Casimir bounds for Fe₇Mo as a sulfide-bridged cube

Sites 1, 3, 6, 8 are Fe³⁺ (s = 5/2); sites 2, 4, 7 are Fe²⁺ (s = 2); site 5 is Mo³⁺ (s = 3/2). H = Σ J Sᵢ·Sⱼ over 12 bonds (model values, cm⁻¹):
J = 200 on 1–5, 5–6, 5–8
J = 150 on 1–2, 1–4, 2–3, 2–6, 3–4, 3–7, 4–8, 6–7, 7–8
Bound E₀, the lowest of its 648,000 energies, by splitting H into solvable pieces.

Bounds, including those in the coupled state's steps, are rounded outwards (lower ones down, upper ones up). Gaps, the slack and its shares come from the printed numbers.

If H is a sum of pieces, E₀ is at least the sum of their lowest eigenvalues. S(A) sums the spins on the sites A, so S(A)² = Σ s(s+1) + 2Σ Sᵢ·Sⱼ. Two such spins of sizes a and b, coupled to c (written a ⊗ b → c), have S(A)·S(B) = [c(c+1) − a(a+1) − b(b+1)]/2. Images are under the 6 symmetries generated by (2 4)(6 8) and (1 6)(4 7).

Minimizing each bond, E₀ ≥ −9×150×2×(5/2 + 1) − 3×200×(3/2)×(5/2 + 1) = −12600. That would need S₂·S(1,3,6) = −3×7 = −21, below its minimum −17.

A star is a site with some of its neighbours. A linear program shares the couplings among stars:
  150 S₂·S(1,3,6) ≥ −150×2×(15/2 + 1) = −2550; likewise S₄·S(1,3,8) and S₇·S(3,6,8)
  200 S₅·S(1,6,8) ≥ −200×(3/2)×(15/2 + 1) = −2550
So E₀ ≥ −3×2550 − 2550 = −10200. Bicliques such as S(1,3)·S(2,4) gain nothing.

Any state's mean energy bounds E₀ from above. A collinear state with 2, 4, 5, 7 down satisfies every bond and gives −12×750 = −9000. In a coupled state Sᵢ acts as gᵢS(A) (projection theorem), with g = 1 at first. Joining A to B adds the energy K times the product S(A)·S(B), where K = Σ J gᵢgⱼ over the bonds between them:
  Align S(1,6,8) to 15/2: g = 1/3.
  Align S(2,4,7) to 6: g = 1/3.
  S(1,6,8) with S₅, 15/2 ⊗ 3/2 → 6: product (42 − 63.75 − 3.75)/2 = −12.75, K = 3×200×(1/3) = 200, energy −2550; g scales by (63.75 − 12.75)/42 = 17/14 and −3/14.
  S(1,5,6,8) with S₃, 6 ⊗ 5/2 → 17/2: product (80.75 − 42 − 8.75)/2 = 15, K = 0, energy 0; g scales by (42 + 15)/80.75 = 12/17 and 5/17.
  S(1,3,5,6,8) with S(2,4,7), 17/2 ⊗ 6 → 5/2: product (8.75 − 80.75 − 42)/2 = −57, K = 6×150×(2/7)×(1/3) + 3×150×(5/17)×(1/3) = 15450/119, energy < −7400.
So E₀ ≤ −2550 − 7400 = −9950, with S = 5/2.

method | certified E₀ | relative gap to −10084.5
12 bonds | ≥ −12600 | 25%
+ 32 stars | ≥ −10200 | 1.1%
+ 6 bicliques | ≥ −10200 | 1.1%
+ mixtures of S(A)², S(B)², S(A)·S(B) (0.2 s) | ≥ −10200 | 1.1%
SDP, ⟨O†O⟩ ≥ 0 for O linear in the spins (9 moments, <0.1 s) | ≥ −13219 | 31%
SDP, O quadratic (100 moments, <0.1 s) | ≥ −10092.2 | 0.076%
collinear | ≤ −9000 | 11%
coupled | ≤ −9950 | 1.3%
matrix-product state (80 multiplets kept, S = 5/2, 1 s) | ≤ −10084.5 | 0

Uncertified ⟨Sᵢ·Sⱼ⟩, averaged over images, in the matrix-product state (coupled state in brackets): −5.61 (−5.43) on 1–2, −4.21 (−4.25) on 1–5, −5.59 (−5.59) on 2–3. The last split's slack, −10084.5 + 10200 = 115.5, divides among its pieces by how far their means in that state (from unrounded correlations) exceed their minima:
piece | mean | minimum | share with images
150 S₂·S(1,3,6) | −2520 | −2550 | 78%
200 S₅·S(1,6,8) | −2524.3 | −2550 | 22%